Stability against breakup of charges (+4, −2, −1, −1) of masses (5, 2, 1, 1) in a plane

Four point charges move in a continuous plane, with H = Σ pᵢ²/2mᵢ + Σᵢ<ⱼ qᵢqⱼ/rᵢⱼ and ħ = 1. Particles 1 to 4 have charges +4, −2, −1, −1 and masses 5, 2, 1, 1. E is the bottom of the spectrum, at zero total momentum, with identical particles symmetric in space. Labels such as 12 name groups of particles. Is there a bound state, and by how much?

All bounds are rounded outwards (lower ones down, upper ones up). Percentages come from the printed numbers and, except the first trial function's, are rounded down.

By the HVZ theorem the continuum starts at the lowest breakup into two fragments. A trial energy proves binding only against lower bounds on those. A fragment with no attraction counts as 0, and a pair with attraction −g/r and ν = 1/mᵢ + 1/mⱼ has −2g²/ν. Triples are bounded below by a verified local energy (Barta) or by their pairs. Upper bounds come from Gaussians or from their own breakups. Rounded outwards:
12: g = 8, ν = 0.7, energy [−182.858, −182.857]
13, 14: g = 4, ν = 1.2, energy [−26.667, −26.666]
123, 124: [−191.381, −190.717], at least 4.2% below its pair 12
134: [−46.112, −46.000], at least 72% below its pair 13

The breakups, up to symmetry, are:
fragments | their charges | energy
123 + 4 | +1, −1 | [−191.381, −190.717]
12 + 34 | +2, −2 | [−182.858, −182.857]
134 + 2 | +2, −2 | [−46.112, −46.000]
13 + 24 | +3, −3 | [−26.667, −26.666]
234 + 1 | −4, +4 | 0
The lowest is 123 + 4. If the lowest breakup has oppositely charged fragments, their 1/r tail binds them. Here every breakup is of that type. So the system is bound whatever a trial function gives.

A first trial function is exp(−Σ aᵢⱼrᵢⱼ²), with a₁₂ = 200, a₁₃ = a₁₄ = 3.1 and the rest zero. Its kinetic energy is Σaν ≈ (200 × 0.7 + 2 × 3.1 × 1.2) ≈ 147.4. Each ⟨1/r⟩ is √(2π/Ω), where Ω is the pair's resistance in a network of conductances aᵢⱼ: Ω₁₂ = 0.005000, Ω₁₃ = Ω₁₄ = 0.3226, Ω₂₃ = Ω₂₄ = 0.3276, Ω₃₄ = 0.6452. The potential energy is −8 × 35.45 − 8 × 4.413 + 4 × 4.379 + 3.121 ≈ −298.3. The total, about −150.9, is 21% short of −191.381.

Sums of such Gaussians, symmetrized and with every aᵢⱼ locally optimized as a random search adds terms, under a growing cap on their widths, give in ball arithmetic the upper bounds U. Margins are relative, and rounded down.
Gaussians | U | margin below −191.381 | below −190.717 (no proof) | seconds
1 | −152.3 | −20.5% | −20.2% | 0.02
3 | −189.1 | −1.20% | −0.848% | 0.06
8 | −193.5 | 1.10% | 1.45% | 0.2
20 | −194.394 | 1.57% | 1.92% | 1.0
60 | −194.574 | 1.66% | 2.02% | 3.1
200 | −194.587 | 1.67% | 2.02% | 10

U first passes −191.381 with eight Gaussians. The system is bound, by at least 3.20. A separate splitting of H into triples gives E ≥ −196.22, so the binding energy is at most 5.51.

In the last trial state (⟨1/r⟩ is rounded so as to raise the energy, and ⟨r⟩ is uncertified):
pairs | qᵢqⱼ | ⟨1/r⟩ | ⟨r⟩ | ⟨r⟩ of the pair alone
12 | −8 | 45.415 | 0.0442 | 0.0438
13, 14 | −4 | 6.7755 | 0.324 | 0.150
23, 24 | +2 | 6.2247 | 0.327 | –
34 | +1 | 3.4545 | 0.490 | –